Saturation field of competing exchange on a six-coordinated trigonal net, J = (−1, 1)

Spins 1/2 sit on an infinite six-coordinated trigonal net. Its 3D cell has three sites (A1 to A3), and A3(0,0,1) is A3 shifted by (0,0,1) cells. Each cell's nine bonds form two symmetry classes:
class 1, J₁ = −1: A1–A2, A1–A3(0,0,1), A2–A3 (making chains)
class 2, J₂ = 1: A1–A2(0,−1,1), A1–A2(−1,−1,1), A1–A3(−1,0,0), A1–A3(−1,−1,0), A2–A3(−1,0,1), A2–A3(0,1,1) (making separate nets)
H = Σ J Sᵢ·Sⱼ − h Σ Sᶻᵢ counts each bond once, with ħ = 1. Bound h*, the least h at which the fully polarized state is a ground state.

Bounds are rounded outwards (lower ones down, upper ones up). Gaps and percentages come from the printed bounds.

Let p₁, p₂ average the singlet projector Π = 1/4 − S·S by class, and n average ν = 1/2 − Sᶻ. A cell's energy exceeds the polarized state's by 3p₁ − 6p₂ + 3hn. Since 0 ≤ Πᵢⱼ ≤ νᵢ + νⱼ, and the antiferromagnetic couplings sum to 4 at A1, h* ≤ 4.

Give a magnon, or one flipped spin, the amplitudes u = 2, 2, 1 on A1, A2, A3, changing sign with each step along the second axis. A bond's Π is then (Δu)²/2, and by class Σ(Δu)² is 2 × 1² = 2 and 2 × 1² + 2 × 3² + 2 × 4² = 52. So h* ≥ (−2 + 52)/(2 × 9) = 25/9 > 2.777.

Each of these optimized states lies below the polarized one for h under its entry, by interval arithmetic.
state | h* ≥
one magnon, with Bloch phases (0°, 0°, 112°) per cell | 3.062
nine unentangled spins, repeated by (1,0,0) (0,1,0) (0,0,3), with n = 0.06 | 2.857
one 14-site and one 10-site cluster, repeated by (1,2,0) (1,0,2) (1,−1,−1), with n = 0.03 | 2.737
one 14-site and one 10-site cluster joined by six 4-site gates, repeated by (1,2,0) (1,0,2) (1,−1,−1), with n = 0.04 | 2.737
A search for compact bound states of two, three or four magnons found none that beats one magnon.

Spread the coefficients of 3p₁ − 6p₂ + 3hn over a cluster to make an operator W, perhaps with added terms whose weights cancel over equivalent places. If W ≥ 0, then summing its symmetry copies shows that no state lies below the polarized one, so h* ≤ h. Here are six of 50 clusters tried with tuned weights, each the best trade-off of bound and simplicity in its size range, except V, picked as a weaker contrast:
I, a pentagon: A1, A2, A3, A1(1,0,0), A2(0,−1,1)
II, a pentagon with two of its 20 neighbours: A1, A2, A3, A1(1,0,0), A2(0,−1,1), A3(−1,−1,0), A2(0,−1,−1)
III, a pentagon with four of its 20 neighbours: A1, A2, A3, A1(1,0,0), A2(0,−1,1), A3(0,0,1), A2(1,0,0), A1(1,1,−1), A2(0,−1,−1)
IV, a pentagon with seven of its 20 neighbours: A1, A2, A3, A1(1,0,0), A2(0,−1,1), A3(0,0,1), A2(1,0,0), A3(−1,−1,0), A2(0,−1,−1), A1(1,1,−1), A1(1,1,0), A3(0,−1,1)
V, a class-1 bond with eight of its ten neighbours and two further sites: A1, A2, A3(−1,0,0), A3(−1,0,1), A3, A3(0,0,1), A3(−1,−1,0), A3(0,1,1), A1(0,1,−1), A2(−1,−1,1), A1(−1,0,0), A2(−1,0,0)
VI, a hexagon with eight of its 24 neighbours: A1, A2, A3, A1(0,0,−1), A2(0,−1,0), A3(0,0,1), A1(1,0,0), A3(−1,−1,0), A2(1,0,0), A2(−1,−1,0), A2(0,−1,1), A2(0,−1,−1), A3(−1,0,1), A1(1,1,−1)
The table has the best h at which a search by Newton's method certified each, to 0.001, with the number of free weights in brackets.
cluster | sites | equal weights | tuned weights | added pair terms | added three-site terms | gap relative to 3.062 | seconds
I | 5 | 5.543 | 3.442 (7) | 3.441 (13) | 3.441 (14) | 12% | 0.8
II | 7 | 4.244 | 3.440 (5) | 3.308 (11) | 3.303 (15) | 7.9% | 3
III | 9 | 4.243 | 3.332 (17) | 3.260 (59) | not run | 6.5% | 5
IV | 12 | 4.622 | 3.310 (24) | not run | not run | 8.1% | 9
V | 12 | 5.593 | 3.326 (11) | 3.210 (45) | not run | 4.8% | 33
VI | 14 | 3.498 | 3.284 (15) | 3.179 (65) | not run | 3.8% | 49

At h = 3.33, number the sites of V from 1 to 12 and share out these weights evenly:
Π, class 1, total 3: 0.67 over 1–2; 0.01 over 1–6, 2–5; 1.44 over 3–12, 4–11; 0.88 over 11–12
Π, class 2, total −6: −1.92 over 1–3, 2–4; −0.17 over 1–7, 2–8; −2 over 1–10, 2–9; −1.91 over 9–12, 10–11
ν, total 9.99: 3.59 over 1, 2; 1.43 over 3, 4; 0 over 5, 6; 0.14 over 7, 8; 3.6 over 9, 10; 1.23 over 11, 12
With 1 to 6 flipped spins, W's lowest levels are 0.0014, 0.0014, 0.0029, 0.0046, 0.026, 0.044, and no other sector of flipped spins goes below the least of them. Interval Cholesky factorization proves W ≥ 0.0014 outside the polarized state, where it vanishes, so h* ≤ 3.33. The table's 3.326 comes from a separate certificate at that h, with the weights tuned to seven decimals.

The best upper bound is the table's entry for VI with added pair terms, whose certificate isn't printed. So 3.062 ≤ h* ≤ 3.179. Cluster VI closes 88% of the distance from 4 to 3.062. No state tried beats the single magnon's 3.062, but the bounds leave room for one.